Ground-space overlaps and the gap of a qutrit chain with a matrix-product ground state

On an infinite chain with the states |0⟩, |1⟩, |2⟩, Ω has amplitudes ⋯A(s₁)A(s₂)⋯, where
A(0) = [[2,2], [0,−1]]
A(1) = [[2,0], [−1,−1]]
A(2) = [[2,0], [−2,1]]
In H = Σhᵢ, each h projects 2 adjacent sites on the kernel of their density matrix in Ω. Bound the bulk gap Δ.

All bounds are rounded outwards (lower ones down, upper ones up). Percentages come from the printed bounds.

The entries of A(s₁)A(s₂) give the 2-site states that occur in Ω:
(1,1): 4|00⟩ + 2|01⟩ + 4|10⟩ + 4|11⟩ + 4|12⟩ + 4|20⟩ + 4|21⟩ + 4|22⟩
(1,2): 2|00⟩ − 2|01⟩ + 2|02⟩ + 4|10⟩ + 4|20⟩
(2,1): |01⟩ + 2|02⟩ − 2|10⟩ − |11⟩ − 4|20⟩ − 5|21⟩ − 6|22⟩
(2,2): |00⟩ + |01⟩ − |02⟩ − |10⟩ + |11⟩ − |12⟩ − 5|20⟩ − |21⟩ + |22⟩
They span 4 of 9 dimensions. Products of length 2 span all 2×2 matrices and 3 sites have exactly 4 zero-energy states. So on any longer stretch those differ only by their end indices, and Ω is the infinite chain's only one.

Lower bounds. Let εₘ be the least nonzero level of m consecutive terms with open ends. Terms more than 1 apart commute, so their products are ≥ 0, and ‖h‖ ≤ 1. Squaring the block and adding its translates, as Knabe did, then gives Δ ≥ (mεₘ − 1)/(m − 1), which no length below makes positive. Gosset and Mozgunov's weights j(m + 1 − j) on the terms give (35/32)(ε₅ − 1/7) at m = 5. A semidefinite program also finds a γ for which H² − γH splits into positive m-term pieces and positive distant products, so Δ ≥ γ.
m | largest matrix | εₘ ≥ | Gosset–Mozgunov | unknowns in the program | γ | seconds
2 | 27 | 0.1064 | none | 15 | fails (≈ −0.064) | 0.02
3 | 81 | 0.1401 | none | 276 | 0.276 | 0.1
4 | 243 | 0.1666 | none | 3003 | 0.2997 | 7
5 | 729 | 0.1740 | 0.0340 | – | not run | 0.5

The transfer map E(X) = ΣA(s)XA(s)ᵀ is [[12,4,4,4], [−6,−2,0,−2], [−6,0,−2,−2], [5,−1,−1,3]] on X₁₁,X₁₂,X₂₁,X₂₂. From (x + 2)(x³ − 13x² + 30x − 32) = 0 its top eigenvalue is λ = 10.41, with left eigenvector L = [[1,0.2914], [0.2914,0.3823]] and right R = [[1,−0.6188], [−0.6188,0.8413]]. The next in modulus is −2, so the correlation length is 0.606.

Inner products of n-site ground states are entries of Eⁿ:
E²: [[116,36,36,44], [−70,−18,−22,−26], [−70,−22,−18,−26], [87,19,19,33]]
E³: [[1180,348,348,452], [−730,−218,−210,−278], [−730,−210,−218,−278], [981,277,277,371]]
E⁴: [[12244,3572,3572,4684], [−7582,−2206,−2222,−2898], [−7582,−2222,−2206,−2898], [10303,2999,2999,3929]]
They fix δ = ‖G_XY G_YZ − G_XYZ‖, where G projects on the zero-energy states of adjacent stretches X, Y, Z. Following Fannes, Nachtergaele and Werner, cover the chain by blocks XY of m terms, s = |X| = |Z| sites apart. Each is at least εₘ(1 − G), and those projectors add up to an operator with gap at least 1 − 2δ. Averaging over the s placements gives Δ ≥ (s/m)εₘ(1 − 2δ):
2+1+2 sites: δ ≤ 0.63, no bound
2+2+2 sites: δ ≤ 0.106, Δ ≥ (2/3)·0.1401·0.788 ≥ 0.0735
3+2+3 sites: δ ≤ 0.104, Δ ≥ (3/4)·0.1666·0.792 ≥ 0.0989
3+3+3 sites: δ ≤ 0.0155, Δ ≥ (3/5)·0.1740·0.969 ≥ 0.101
Nachtergaele's martingale method instead sorts an excitation by the leftmost site Z at which it leaves the ground space. If YZ has n sites and m terms, X is infinite and δ√n < 1, then Δ ≥ εₘ(1 − δ√n)²/m:
∞+2+1 sites: δ ≤ 0.108, δ√3 ≤ 0.188, Δ ≥ 0.1064·0.812²/2 ≥ 0.0350
∞+3+1 sites: δ ≤ 0.0169, δ√4 ≤ 0.034, Δ ≥ 0.1401·0.966²/3 ≥ 0.0435
∞+4+1 sites: δ ≤ 0.0025, δ√5 ≤ 0.006, Δ ≥ 0.1666·0.994²/4 ≥ 0.0411
∞+5+1 sites: δ ≤ 0.000346, δ√6 ≤ 0.001, Δ ≥ 0.1740·0.999²/5 ≥ 0.0347

One site has density matrix [[0.24749,0.16173,0.07753], [0.16173,0.37836,0.24561], [0.07753,0.24561,0.37415]]. A single mode Σₓe^(ikx)(Oₓ − ⟨O⟩)Ω is orthogonal to Ω, so Δ is at most its energy f/S, where f and S are the Fourier sums over all x of ⟨O₀†HOₓ⟩ and of the connected Cₓ = ⟨O₀†Oₓ⟩. Cₓ and S come from unrounded values:
O | ⟨O⟩ | C₀, C₁, C₂ | f | k | S | Δ ≤
|0⟩⟨0| | 0.247 | 0.186, 0.0282, −0.00551 | 0.19456 + 0.053806 cos k | π/3 | 0.22464 | 0.986
|0⟩⟨1| | 0.162 | 0.352, −0.0208, 0.0183 | 0.3238 − 0.06562 cos k | 0 | 0.3483 | 0.742
|0⟩⟨2| | 0.0775 | 0.368, 0.00713, 0.0101 | 0.372 + 0.0167 cos k | π | 0.376 | 0.945
|1⟩⟨0| | 0.162 | 0.221, −0.0208, 0.0183 | 0.2751 − 0.004778 cos k | π | 0.3004 | 0.932
|1⟩⟨1| | 0.378 | 0.235, −0.0146, 0.00514 | 0.347 − 0.0492 cos k | 0 | 0.220 | 1.36
|1⟩⟨2| | 0.246 | 0.314, 0.0429, −0.00416 | 0.428 + 0.127 cos k | π/2 | 0.321 | 1.34
|2⟩⟨0| | 0.0775 | 0.241, 0.00713, 0.0101 | 0.2819 − 0.009743 cos k | 0 | 0.2744 | 0.992
|2⟩⟨1| | 0.246 | 0.318, 0.0429, −0.00416 | 0.3382 + 0.1159 cos k | π | 0.2276 | 0.977
|2⟩⟨2| | 0.374 | 0.234, 0.0278, −0.00791 | 0.236 − 0.0241 cos k | 0 | 0.268 | 0.791
Optimizing a plane wave of one tensor that replaces the A's on 1, 2, 3, 4, 5 sites (8, 24, 72, 216, 648 parameters, 2 s) gives Δ ≤ 0.344, 0.3074, 0.3026, 0.3021, 0.3021 at k = π.

So 0.2997 ≤ Δ ≤ 0.3021, a width of 0.79% of the upper bound. Overlapping blocks reach 33% of the upper bound, and the martingale method 14%.